Quantum Max Cut on a tree with 8 vertices

On 8 qubits, hᵢⱼ = (1 − SWAPᵢⱼ)/2 projects on a singlet. Bound the top eigenvalue λ of Σ hᵢⱼ over the 7 edges 1–2, 2–3, 3–4, 4–5, 4–6, 4–8, 7–8.

Bounds are rounded outwards (lower ones down, upper ones up). Percentages come from the printed bounds, and the share of λ that the matching achieves is rounded down.

Any state's score bounds λ from below. A maximum cut, {1,3,5,6,8} | {2,4,7}, takes every edge, and scores 7/2 as a product state. Singlets on the matching 2–3, 4–6, 7–8 leave 1/4 on the other edges, and score 3 + 4/4 = 4.

From above, a star of d edges has Σh ≤ (d+1)/2, so the positive parts of 2⟨h⟩ − 1 form a fractional matching. Its dual, yᵢ + yⱼ ≥ 1 with y = 1 on {2,4,7} (0 elsewhere), gives λ ≤ (7 + 3)/2 = 5.

Squares of Hermitian operators are nonnegative, and expand by h² = h and {hᵢⱼ, hᵢₖ} = (hᵢⱼ + hᵢₖ − hⱼₖ)/2.
  (3 − 2(h₁₂ + h₂₃))² = 9 − 6(h₁₂ + h₂₃) − 2h₁₃, weight 12
  (9 − 4(h₃₄ + h₄₅ + h₄₆) − 2h₄₈)² = 81 − 36(h₃₄ + h₄₅ + h₄₆) − 20h₄₈ − 8(h₃₅ + h₃₆ + h₅₆) − 4(h₃₈ + h₅₈ + h₆₈), weight 2
  (9 − 3h₄₈ − 8h₇₈)² = 81 − 33h₄₈ − 68h₇₈ − 12h₄₇, weight 1
The weighted sum is ≥ 0, with constant 12×9 + 2×81 + 81 = 351. Dropping non-edges, each coefficient of −h should reach 72:
  1–2: 12×6 = 72
  2–3: 12×6 = 72
  3–4: 2×36 = 72
  4–5, 4–6: 2×36 = 72
  4–8: 2×20 + 33 = 73
  7–8: 68, short by 4
Since h ≤ 1, λ ≤ (351 + 4)/72 < 4.9306.

Diagonalization certifies 4.78614 ≤ λ ≤ 4.78615. Measured from the lower end, the stars are 4.5% off and these squares 3.0%. At level k of a hierarchy, a semidefinite program finds the best sum of squares of degree-k polynomials in Paulis or swaps:
  Pauli level 1 (22 moments): λ ≤ 7.0001, 46% off
  swap level 1 (157 moments): λ ≤ 4.7975, 0.24% off
  Pauli level 2 (157 moments): λ ≤ 4.7919, 0.12% off
  swap level 1 plus products of two edges (210 moments): λ ≤ 4.78618, <0.001% off

Uncertified ⟨h⟩ at swap level 1 (in brackets, the top eigenstate), for one edge of each symmetry class: 0.81 (0.82) on 1–2, 0.66 (0.65) on 2–3, 0.58 (0.57) on 3–4, 0.67 (0.67) on 4–5, 0.47 (0.46) on 4–8, 0.94 (0.94) on 7–8.

Total spin 4 scores 0. For each lower total spin S, the top eigenvalue, and its bound from swap level 1 with ⟨hS²⟩ = S(S+1)⟨h⟩ imposed:
  S = 3, irrep [7,1], dimension 8 − 1 = 7: 2.587; bound 2.587
  S = 2, irrep [6,2], dimension 28 − 8 = 20: 3.997; bound 4.025
  S = 1, irrep [5,3], dimension 56 − 28 = 28: 4.786; bound 4.797
  S = 0, irrep [4,4], dimension 70 − 56 = 14: 4.503; bound 4.507
Only S = 1 has a bound reaching λ.

By the printed squares alone, the matching achieves 4/4.9306 ≥ 81.1% of λ.